Choosing moments to bound the energy of [4]radialene in the Pariser–Parr–Pople model

The molecule is C₈H₈, with the SMILES C=C1C(=C)C(=C)C1=C. Its eight carbons, numbered in that order, have one π orbital each, and the eight bonds are 1–2–3–4, 5–6, 7–8, 2–7, 3–5 and 5–7. The Hamiltonian is H = −t Σ hᵢⱼ + U Σ nᵢ↑nᵢ↓ + Σ Vᵢⱼ(nᵢ − 1)(nⱼ − 1), where hᵢⱼ = Σσ (c†ᵢσ cⱼσ + h.c.) hops along a bond. Here t = 2.4 eV and U = 11.26 eV. The geometry is idealized as flat, with bonds of 1.4 Å, regular rings and radial bonds from the rings. The last sum has each pair of atoms once. At r Å apart, Vᵢⱼ is Ohno's form U/√(1 + (Ur/14.4)²) rounded to 0.01 eV, which at the shortest distances gives 7.59 eV at 1.40 Å, 6.11 eV at 1.98 Å and 4.99 eV at 2.59 Å.

E₀ is the lowest energy of this finite lattice model with eight π electrons. Which of 12 families of constraints raise a lower bound on it most?

Bounds are rounded outwards (lower ones down, upper ones up). Unless stated otherwise, gaps and percentages come from the printed numbers.

The Hückel levels are ±5.794, ±2.400 (twice) and ±0.994 eV, so eight free electrons close a shell below a gap of 1.988 eV, at a total of −23.18 eV. With the interaction, the best determinant found, which breaks spin symmetry with |n↑ − n↓| up to 0.38, gives E₀ ≤ −15.032 eV, and a Lanczos vector of spin 0 over 4900 determinants gives E₀ ≤ −16.416 eV. Their difference, 1.384 eV, serves as the correlation energy.

A ground state makes the matrix ⟨A†B⟩ positive semidefinite for A, B in any list of operators, and has ⟨A†(Σnᵢ − 8)⟩ = 0, so the least ⟨H⟩ under these conditions is a lower bound. The first list has 1, cᵢσ, nᵢ, nᵢ↑nᵢ↓, cᵢ↑cᵢ↓, the spins Sᵢ and their adjoints. Averaging over spin rotations, particle–hole conjugation and the eight permutations of the atoms that preserve H leaves 34 unknown moments, and the bound is −23.177 eV, which up to rounding is no better than dropping the interaction. No state has the optimal moments found. They make atom 2 empty, single and double with probabilities p₀ = 0.000, p₁ = 1.000 and p₂ = 0.000, for which Cauchy–Schwarz limits √(⟨h₁₂⟩² + ⟨h₂₃⟩² + ⟨h₂₇⟩²) to √(8p₁)(√p₀ + √p₂) = 0.00, yet they have √(1.707² + 0.707² + 0.707²) = 1.98.

At atom 2 the equations of motion are
  [c₂↑, H] = −2.4c₁↑ − 2.4c₃↑ − 2.4c₇↑ + 11.26n₂↓c₂↑ + φc₂↑,
  [n₂↓c₂↑, H] = 11.26n₂↓c₂↑ + φn₂↓c₂↑ − 2.4(n₂↓c₁↑ − S⁻₂c₁↓ + c†₁↓c₂↑c₂↓) − 2.4(n₂↓c₃↑ − S⁻₂c₃↓ + c†₃↓c₂↑c₂↓) − 2.4(n₂↓c₇↑ − S⁻₂c₇↓ + c†₇↓c₂↑c₂↓),
where φ = 7.59(n₁ − 1) + 7.59(n₃ − 1) + 7.59(n₇ − 1) + 6.11(n₅ − 1) + … is the potential of the other atoms.
They suggest some of these 12 candidates, each taken together with adjoints, spin-rotated images and i ↔ j:
- Hubbard operators: nᵢ↓cᵢ↑ on the 8 atoms
- singlet pairs: cᵢ↑cⱼ↓ − cᵢ↓cⱼ↑ on the 8 bonds
- triplet pairs: cᵢ↑cⱼ↑ on the 8 bonds
- spin-dressed electrons: Sᶻᵢcⱼ↑ + S⁻ᵢcⱼ↓ on the 8 bonds
- charge-dressed electrons: nᵢcⱼ↑ on the 8 bonds
- pair-dressed holes: c†ⱼ↓cᵢ↑cᵢ↓ on the 8 bonds
- exchange operators: Sᵢ·Sⱼ on the 8 bonds
- spin twists: Sᵢ×Sⱼ on the 8 bonds
- distant spin dressings: Sᶻᵢcₖ↑ + S⁻ᵢcₖ↓ on the 10 pairs i, k two bonds apart
- distant pairs: cᵢσ cₖσ′ on the 10 pairs i, k two bonds apart
- three-site operators: the spin-½ parts of c†cc, one factor per atom, on the 12 connected triples
- three-site density matrices: ρ ⪰ 0 on the 12 connected triples

Each round tries every candidate left. The table gives the share of the remaining gap that it closes, and the best is kept. A row ends when its family is kept. We stop after six rounds. Figures for sets whose bounds aren't printed use unrounded values.

candidate | round 1 | round 2 | round 3 | round 4 | round 5 | round 6
Hubbard operators | 59%
singlet pairs | 36% | 0% | 0% | 0% | 5% | 0.1%
triplet pairs | 0% | 0% | 0% | 0% | 0% | 0%
spin-dressed electrons | 0% | 9% | 36%
charge-dressed electrons | 52% | 52%
pair-dressed holes | 39% | 3% | 32% | 25% | 16%
exchange operators | 0% | 0% | 0% | 0% | 0% | 0%
spin twists | 0% | 0% | 0% | 1% | 0% | 0%
distant spin dressings | 0% | 7% | 12% | 11% | 11% | 4%
distant pairs | 0% | 0% | 0% | 1% | 0% | 0%
three-site operators | 0% | 1% | 35% | 44%
three-site density matrices | 54% | 29% | 4% | 9% | 6% | 0.2%

round | added | moments | largest block | seconds for the kept set | E₀ ≥ | gap/correlation energy
1 | Hubbard operators | 42 | 4 | 0.08 | −19.191 | 201%
2 | charge-dressed electrons | 64 | 8 | 0.09 | −17.748 | 96%
3 | spin-dressed electrons | 95 | 12 | 0.1 | −17.265 | 61%
4 | three-site operators | 280 | 30 | 0.8 | −16.895 | 35%
5 | pair-dressed holes | 332 | 34 | 1.1 | −16.820 | 29%
6 | distant spin dressings | 412 | 39 | 1.4 | −16.803 | 28%

The three-site operators work together with the charge-dressed electrons: they raise the bound by 0.031 eV in round 2, but by 0.462 eV in round 3. Once the Hubbard operators are in, the gain from three-site density matrices falls from 3.645 eV to 0.802 eV. Leaving one family out of the final set multiplies its gap by 1.17 (Hubbard operators), 5.0 (charge-dressed electrons), 1.58 (spin-dressed electrons), 1.56 (three-site operators), 1.10 (pair-dressed holes) and 1.04 (distant spin dressings).

Here are some uncertified moments of the optima found, beside the symmetry-averaged trial state's. Spin correlations are left out where the energy needn't fix them yet.

moment | round 1 | round 2 | round 6 | trial state
⟨n₁↑n₁↓⟩ | 0.136 | 0.133 | 0.154 | 0.155
⟨n₂↑n₂↓⟩ | 0.209 | 0.194 | 0.194 | 0.190
⟨h₁₂⟩ | 1.556 | 1.561 | 1.615 | 1.651
⟨h₂₃⟩ | 0.762 | 0.717 | 0.664 | 0.617
⟨S₁·S₂⟩ | – | – | −0.385 | −0.404
⟨S₂·S₃⟩ | – | – | −0.066 | −0.062

The mean occupations per one-electron orbital, each rounded on its own, are:

level | round 1 | round 2 | round 6 | trial state
−5.794 | 1.999 | 1.990 | 1.976 | 1.967
−2.400 | 1.966 | 1.940 | 1.931 | 1.926
−0.994 | 1.709 | 1.688 | 1.819 | 1.841
0.994 | 0.291 | 0.312 | 0.181 | 0.159
2.400 | 0.034 | 0.060 | 0.068 | 0.074
5.794 | 0.001 | 0.009 | 0.024 | 0.033

With the multipliers checked in interval arithmetic, the families kept give −16.803 ≤ E₀ ≤ −16.416 eV. For the plain Hubbard model on the same graph, in units of t, here is the bracket with the first list and Hubbard operators, and the share of it that one more family closes.

model | Hubbard, U = 1t | Hubbard, U = 2t | Hubbard, U = 4t
E₀ ≤ | −7.848 | −6.407 | −4.435
E₀ ≥ | −7.945 | −6.702 | −5.048
singlet pairs | 0% | 0% | 0%
triplet pairs | 0% | 0% | 0%
spin-dressed electrons | 61% | 60% | 59%
charge-dressed electrons | 31% | 23% | 16%
pair-dressed holes | 16% | 11% | 7%
exchange operators | 0% | 0% | 0%
spin twists | 0% | 0% | 0%
distant spin dressings | 37% | 36% | 32%
distant pairs | 0% | 0% | 0%
three-site operators | 19% | 17% | 14%
three-site density matrices | 1% | 1% | 1%